Which solvable potential comes closest to an algebraically screened charge?

In the continuum in three dimensions, H = −½∇² + V(r) in atomic units, with V(r) = −1/(r(1 + 0.002r)³). With n radial nodes, bound the levels (n = 1, ℓ = 2), (n = 0, ℓ = 4), (n = 3, ℓ = 0) and (n = 2, ℓ = 3) by pointwise comparison with solvable potentials. Errors, in brackets, are relative to the binding energy.

Bounds are rounded outwards (lower ones down, upper ones up). Errors and the gap come from the printed numbers.

Let U be V plus the centrifugal term. If U − W ≥ c everywhere, min–max puts each level above c plus W's level, and U − W ≤ c puts it below. Each c is proved in interval arithmetic, for rounded parameters. Only some of the forms tried are listed. On each side the last is the best, leaving aside any that barely improves on a simpler one. Errors are measured from the middle of the node count's interval.

For n = 1, ℓ = 2, U = −1/(r(1 + 0.002r)³) + 3/r², and a validated node count gives −0.025719 < E < −0.025718.
- The Kratzer form, W = ½[s(s − 1)/r² − b/r], has the level ½[−b²/(2n + 2s)²]. With s = 2.78 and b = 1.78: W = 2.4742/r² − 0.89/r and U − W ≥ 0, tightest at r ≈ 9.7 and ∞. Adding ½[−(1.78/7.56)²] ≈ −0.02772 gives E ≥ −0.0278 (8.1%).
- The Pöschl–Teller form, W = ½[α²s(s − 1)/sinh²(αr) − α²b(b + 1) sech²(αr)], has the level ½[−α²(b − s − 2n)²] if b > s + 2n. With α = 0.077, s = 1.78 and b = 5.03: W = 0.0041159118/sinh²(0.077r) − 0.08991595305 sech²(0.077r) and U − W ≥ −0.023, tightest at r ≈ 5.3 and 23. Adding ½[−(0.077·1.25)²] ≈ −0.00463 gives E ≥ −0.0277 (7.7%).
- The oscillator form, W = ½[s(s − 1)/r² + b²r²], has the level ½[b(4n + 2s + 1)]. With s = 3 and b = 0.00588: W = 3/r² + 0.0000172872r² and U − W ≤ −0.04353, tightest at r ≈ 30. Adding ½[0.00588·11] ≈ 0.03234 gives E ≤ −0.0111 (57%).
- Pöschl–Teller, with α = 0.039, s = 3 and b = 9.43: W = 0.004563/sinh²(0.039r) − 0.07479890145 sech²(0.039r) and U − W ≤ 0.00004, tightest at r ≈ 22 and ∞. Adding ½[−(0.039·4.43)²] ≈ −0.01492 gives E ≤ −0.0148 (42%).
- Coulomb, with s = 3 and b = 1.99: W = 3/r² − 0.995/r and U − W ≤ 0.005324, tightest at r ≈ 15. Adding ½[−(1.99/8)²] ≈ −0.030938 gives E ≤ −0.02561 (0.42%).
- From above, the search found no gain from moving s away from 3 in the Coulomb and oscillator forms.
The gap is 8.1%. This is how far the two best curves lie from U:
r | 4.7 | 11 | 22 | 29 | 37
probability inside r | 2% | 15% | 52% | 86% | 98%
Pöschl–Teller, below | 0.00094 | 0.00526 | 0.00002 | 0.00130 | 0.00452
Coulomb, above | 0.00050 | 0.00003 | 0.00004 | 0.00013 | 0.00025

For n = 0, ℓ = 4, U = −1/(r(1 + 0.002r)³) + 10/r², and a validated node count gives −0.01460397 < E < −0.01460396.
- Pöschl–Teller, with α = 0.04, s = 3.36 and b = 5.75: W = 0.00634368/sinh²(0.04r) − 0.03105 sech²(0.04r) and U − W ≥ −0.010212, tightest at r ≈ 17 and 33. Adding ½[−(0.04·2.39)²] ≈ −0.004570 gives E ≥ −0.01479 (1.3%).
- The Eckart form, W = ½[s(s − 1)α²/sinh²(αr) − bα coth(αr)], has the level ½[−b²/(2n + 2s)² − α²(n + s)²] if b > 2α(n + s)². With α = 0.0074, s = 4.99 and b = 1.99: W = 0.000545138538/sinh²(0.0074r) − 0.007363 coth(0.0074r) and U − W ≥ 0.00595174, tightest at r ≈ 27. Adding ½[−(1.99/9.98)² − 0.036926²] ≈ −0.02056170 gives E ≥ −0.0146100 (0.041%).
- Pöschl–Teller, with α = 0.033, s = 5 and b = 9.82: W = 0.01089/sinh²(0.033r) − 0.0578544318 sech²(0.033r) and U − W ≤ 0.00003, tightest at r ≈ 27 and ∞. Adding ½[−(0.033·4.82)²] ≈ −0.01265 gives E ≤ −0.0126 (14%).
- Coulomb, with s = 5 and b = 1.97: W = 10/r² − 0.985/r and U − W ≤ 0.0048505, tightest at r ≈ 27. Adding ½[−(1.97/10)²] ≈ −0.0194045 gives E ≤ −0.014554 (0.34%).
- Eckart, with α = 0.0056, s = 5 and b = 1.99: W = 0.0003136/sinh²(0.0056r) − 0.005572 coth(0.0056r) and U − W ≤ 0.0056139, tightest at r ≈ 22. Adding ½[−(1.99/10)² − 0.028²] ≈ −0.0201925 gives E ≤ −0.014578 (0.18%).

For n = 3, ℓ = 0, U = −1/(r(1 + 0.002r)³), and a validated node count gives −0.02577985 < E < −0.02577984.
- Coulomb, with s = 1 and b = 2: W = −1/r and U − W ≥ 0, tightest at r = ∞. Adding ½[−(2/8)²] ≈ −0.03125 gives E ≥ −0.0313 (21%).
- Kratzer, with s = 0.96 and b = 1.96: W = −0.0192/r² − 0.98/r and U − W ≥ 0, tightest at r = ∞. Adding ½[−(1.96/7.92)²] ≈ −0.03062 gives E ≥ −0.0307 (19%).
- Eckart, with α = 0.0079, s = 1 and b = 2: W = −0.0079 coth(0.0079r) and U − W ≥ 0.005965, tightest at r ≈ 23. Adding ½[−(2/8)² − 0.0316²] ≈ −0.03174928 gives E ≥ −0.0257843 (0.017%).
- Coulomb, with s = 1 and b = 1.99: W = −0.995/r and U − W ≤ 0.005324, tightest at r ≈ 15. Adding ½[−(1.99/8)²] ≈ −0.030938 gives E ≤ −0.02561 (0.66%).

For n = 2, ℓ = 3, U = −1/(r(1 + 0.002r)³) + 6/r², and a validated node count gives −0.0088756 < E < −0.0088755.
- Pöschl–Teller, with α = 0.036, s = 2.23 and b = 7.8: W = 0.0017773992/sinh²(0.036r) − 0.04447872 sech²(0.036r) and U − W ≥ −0.008242, tightest at r ≈ 10 and 51. Adding ½[−(0.036·1.57)²] ≈ −0.001597 gives E ≥ −0.00984 (11%).
- Eckart, with α = 0.0071, s = 3.99 and b = 1.99: W = 0.0003006981705/sinh²(0.0071r) − 0.0070645 coth(0.0071r) and U − W ≥ 0.0058142, tightest at r ≈ 46. Adding ½[−(1.99/11.98)² − 0.042529²] ≈ −0.0147007 gives E ≥ −0.008887 (0.13%).
- Pöschl–Teller, with α = 0.018, s = 4 and b = 13.1: W = 0.001944/sinh²(0.018r) − 0.02992302 sech²(0.018r) and U − W ≤ 0.0001, tightest at r ≈ 50 and ∞. Adding ½[−(0.018·5.1)²] ≈ −0.004214 gives E ≤ −0.00411 (54%).
- Coulomb, with s = 4 and b = 1.95: W = 6/r² − 0.975/r and U − W ≤ 0.004536, tightest at r ≈ 36. Adding ½[−(1.95/12)²] ≈ −0.013203 gives E ≤ −0.00866 (2.4%).
- Eckart, with α = 0.0054, s = 4 and b = 1.98: W = 0.00017496/sinh²(0.0054r) − 0.005346 coth(0.0054r) and U − W ≤ 0.0053596, tightest at r ≈ 32. Adding ½[−(1.98/12)² − 0.0324²] ≈ −0.0141374 gives E ≤ −0.008777 (1.1%).

By these comparisons, the step from (n = 3, ℓ = 0) up to (n = 1, ℓ = 2) is between −0.0021 and 0.0002, which leaves their order open.